Order of two Bloch levels at k = (1, 0, 1/2) in a base-centred orthorhombic lattice with space group Cmce

A particle in the infinite continuum has H = −∇² + V, with

V = −4 C₁ + 1.5 C₂
C₁ = cos x sin y sin 2z
C₂ = sin 2y sin z

The coordinates are the phases bᵢ·r of the conventional cell's reciprocal basis, so ∇² = ∂x² + 1.5∂y² + 0.5∂z², with energies in units of ħ²b₁²/2m. Reciprocal vectors G = (h, j, l) have integer entries with h + j even, and |G|² = h² + 1.5j² + 0.5l².

At Bloch vector k = (1, 0, 1/2), sector A is even under (x, y, z) → (−x, y, z), and odd under (x + π, y, −z + π). Sector B is odd under (−x, y, z) and (x + π, y, −z + π). Bound their lowest levels, E_A and E_B, and Δ = E_B − E_A.

Bounds are rounded outwards (lower ones down, upper ones up), and each term in a sum's upper bound is rounded up. Percentages, and bounds on Δ for this V, come from the printed numbers.

Term by term V ≥ −(4×1 + 1.5×1) = −5.5, and subdividing the cell proves V ≥ v = −4.47.

Sector A has symmetrized waves of kinetic energy 1.125, 1.625, 1.625, …, of which 13 are needed.

function | kinetic energy t | mean square
f₁ = cos x cos(z/2) + cos x sin(z/2) | 1.125 | 1/2
f₂ = cos(y + 3z/2) − sin(y − 3z/2) | 2.625 | 1
f₃ = sin(y + 3z/2) + cos(y − 3z/2) | 2.625 | 1
f₄ = cos(y + 5z/2) + sin(y − 5z/2) | 4.625 | 1
f₅ = sin(y + 5z/2) − cos(y − 5z/2) | 4.625 | 1
f₆ = cos 2x cos(y + 3z/2) − cos 2x sin(y − 3z/2) | 6.625 | 1/2
f₇ = cos 2x sin(y + 3z/2) + cos 2x cos(y − 3z/2) | 6.625 | 1/2
f₈ = cos x cos(2y + z/2) − cos x sin(2y − z/2) | 7.125 | 1/2
f₉ = cos x sin(2y + z/2) + cos x cos(2y − z/2) | 7.125 | 1/2
f₁₀ = cos x cos(2y + 3z/2) + cos x sin(2y − 3z/2) | 8.125 | 1/2
f₁₁ = cos x sin(2y + 3z/2) − cos x cos(2y − 3z/2) | 8.125 | 1/2
f₁₂ = cos 2x cos(y + 5z/2) + cos 2x sin(y − 5z/2) | 8.625 | 1/2
f₁₃ = cos 2x sin(y + 5z/2) − cos 2x cos(y − 5z/2) | 8.625 | 1/2

C₁f₁ = −(1/8) f₂ + (1/8) f₃ − (1/8) f₄ − (1/8) f₅ − (1/8) f₆ + (1/8) f₇ − (1/8) f₁₂ − (1/8) f₁₃
C₂f₁ = −(1/4) f₈ + (1/4) f₉ − (1/4) f₁₀ − (1/4) f₁₁
Vf₁ = 0.5 f₂ − 0.5 f₃ + 0.5 f₄ + 0.5 f₅ + 0.5 f₆ − 0.5 f₇ − 0.375 f₈ + 0.375 f₉ − 0.375 f₁₀ − 0.375 f₁₁ + 0.5 f₁₂ + 0.5 f₁₃

So f₁ has energy θ = 1.125, and squared couplings (after normalization) w₂ = 0.5²×2 = 0.5, w₃ = 0.5²×2 = 0.5, w₄ = 0.5²×2 = 0.5, w₅ = 0.5²×2 = 0.5, w₆ = 0.5² = 0.25, w₇ = 0.5² = 0.25, w₈ = 0.375² = 0.140625, w₉ = 0.375² = 0.140625, w₁₀ = 0.375² = 0.140625, w₁₁ = 0.375² = 0.140625, w₁₂ = 0.5² = 0.25 and w₁₃ = 0.5² = 0.25. Orthogonal to f₁, H ≥ t + v ≥ 1.625 − 4.47 = −2.845. By the Schur complement, any E below −2.845 with Σ w/(t + v − E) ≤ θ − E is a lower bound. At E = −2.85 the sum is 1/1.005 + 1/3.005 + 0.5/5.005 + 0.28125/5.505 + 0.28125/6.505 + 0.5/7.005 ≤ 0.996 + 0.333 + 0.100 + 0.052 + 0.044 + 0.072 = 1.597, and θ − E = 3.975, so E_A ≥ −2.85. Temple's inequality gives nothing from f₁, since −2.845, the bound on the sector's second level, doesn't exceed θ. V averages 0 in f₂, so f₁ + u f₂ has energy (1.125 + 2 u + 5.25 u²)/(1 + 2 u²), and u = −0.28 gives E_A ≤ 0.85.

Sector B starts at t = 1.125, 2.125, 4.125, …, of which nine are needed.

function | t | mean square
g₁ = sin x cos(z/2) + sin x sin(z/2) | 1.125 | 1/2
g₂ = sin 2x sin(y + 3z/2) + sin 2x cos(y − 3z/2) | 6.625 | 1/2
g₃ = sin 2x cos(y + 3z/2) − sin 2x sin(y − 3z/2) | 6.625 | 1/2
g₄ = sin x sin(2y + z/2) + sin x cos(2y − z/2) | 7.125 | 1/2
g₅ = sin x cos(2y + z/2) − sin x sin(2y − z/2) | 7.125 | 1/2
g₆ = sin x sin(2y + 3z/2) − sin x cos(2y − 3z/2) | 8.125 | 1/2
g₇ = sin x cos(2y + 3z/2) + sin x sin(2y − 3z/2) | 8.125 | 1/2
g₈ = sin 2x sin(y + 5z/2) − sin 2x cos(y − 5z/2) | 8.625 | 1/2
g₉ = sin 2x cos(y + 5z/2) + sin 2x sin(y − 5z/2) | 8.625 | 1/2

C₁g₁ = (1/8) g₂ − (1/8) g₃ − (1/8) g₈ − (1/8) g₉
C₂g₁ = (1/4) g₄ − (1/4) g₅ − (1/4) g₆ − (1/4) g₇
Vg₁ = −0.5 g₂ + 0.5 g₃ + 0.375 g₄ − 0.375 g₅ − 0.375 g₆ − 0.375 g₇ + 0.5 g₈ + 0.5 g₉

Here θ = 1.125, and w₂ = 0.5² = 0.25, w₃ = 0.5² = 0.25, w₄ = 0.375² = 0.140625, w₅ = 0.375² = 0.140625, w₆ = 0.375² = 0.140625, w₇ = 0.375² = 0.140625, w₈ = 0.5² = 0.25 and w₉ = 0.5² = 0.25. E must stay below 2.125 − 4.47 = −2.345. At E = −2.35 the sum is 0.5/4.505 + 0.28125/5.005 + 0.28125/6.005 + 0.5/6.505 ≤ 0.111 + 0.057 + 0.047 + 0.077 = 0.292, and θ − E = 3.475, so E_B ≥ −2.35. Temple fails, as −2.345 ≤ θ. V averages 0 in g₂, so g₁ + u g₂ has energy (1.125 − u + 6.625 u²)/(1 + u²), and u = 0.09 gives E_B ≤ 1.08.

So far −3.2 ≤ Δ ≤ 3.93, which leaves the order open. Now let P project on a sector's n functions of least kinetic energy, listed above or not. Ritz's upper bound ignores the rest. Schur's lower bound keeps the couplings to them, but lowers V to −4.47 among them. Aronszajn's lowers W = V + 4.47 ≥ 0 to WP(PWP)⁻¹PW, and also bounds the second level, which Temple's inequality needs.

sector | n | Ritz (upper) | Schur | Aronszajn | Temple | (upper − best lower)/splitting | time
A | 1 | 1.13 | −2.85 | −2.85 | no bound | 516% | 7 ms
A | 3 | 1.13 | −2.64 | −2.38 | no bound | 455% | 7 ms
A | 7 | 0.51 | −0.81 | −0.56 | no bound | 139% | 7 ms
A | 16 | 0.23 | −0.02 | 0.01 | no bound | 29% | 10 ms
A | 36 | 0.112 | 0.097 | 0.098 | −1.370 | 1.8% | 18 ms
A | 84 | 0.10152 | 0.10085 | 0.10087 | −0.00463 | 0.084% | 33 ms
A | 187 | 0.1009633 | 0.1009597 | 0.1009598 | 0.0999436 | 0.00045% | 0.1 s
B | 1 | 1.13 | −2.35 | −2.35 | no bound | 451% | 7 ms
B | 3 | 1.13 | 0.45 | 0.53 | no bound | 78% | 6 ms
B | 7 | 1.04 | 0.62 | 0.67 | −0.83 | 48% | 6 ms
B | 18 | 0.8776 | 0.8697 | 0.8702 | 0.7869 | 0.96% | 7 ms
B | 40 | 0.8741 | 0.8715 | 0.8716 | 0.8322 | 0.32% | 24 ms
B | 88 | 0.872067 | 0.872053 | 0.872053 | 0.871664 | 0.0018% | 45 ms

Hence 0.7710897 ≤ Δ ≤ 0.7711072, and A is lower. Among all the levels at this k (uncertified), E_A is shared by bands 1 and 2 and E_B is shared by bands 5 and 6.

First-order perturbation theory gives Δ = 0, missing the splitting. Second order gives 1.125 − 1/1.5 − 1/3.5 − 0.5/5.5 − 0.28125/6 − 0.28125/7 − 0.5/7.5 ≈ −0.0720 for A, which is provably too low, by about 22% of |Δ|. For B it gives 1.125 − 0.5/5.5 − 0.28125/6 − 0.28125/7 − 0.5/7.5 ≈ 0.8804, which is provably too high, by about 1.1% of |Δ|.

With λV in place of V, the two unrounded second-order sums predict Δ ≈ 0.9524 λ².

λ | predicted | certified Δ
−1 | 0.952 | [0.771, 0.772]
0.25 | 0.0595 | [0.0587, 0.0588]
0.5 | 0.238 | [0.225, 0.226]
1 | 0.952 | [0.771, 0.772]
2 | 3.81 | [2.11, 2.12]
4 | 15.2 | [4.23, 4.24]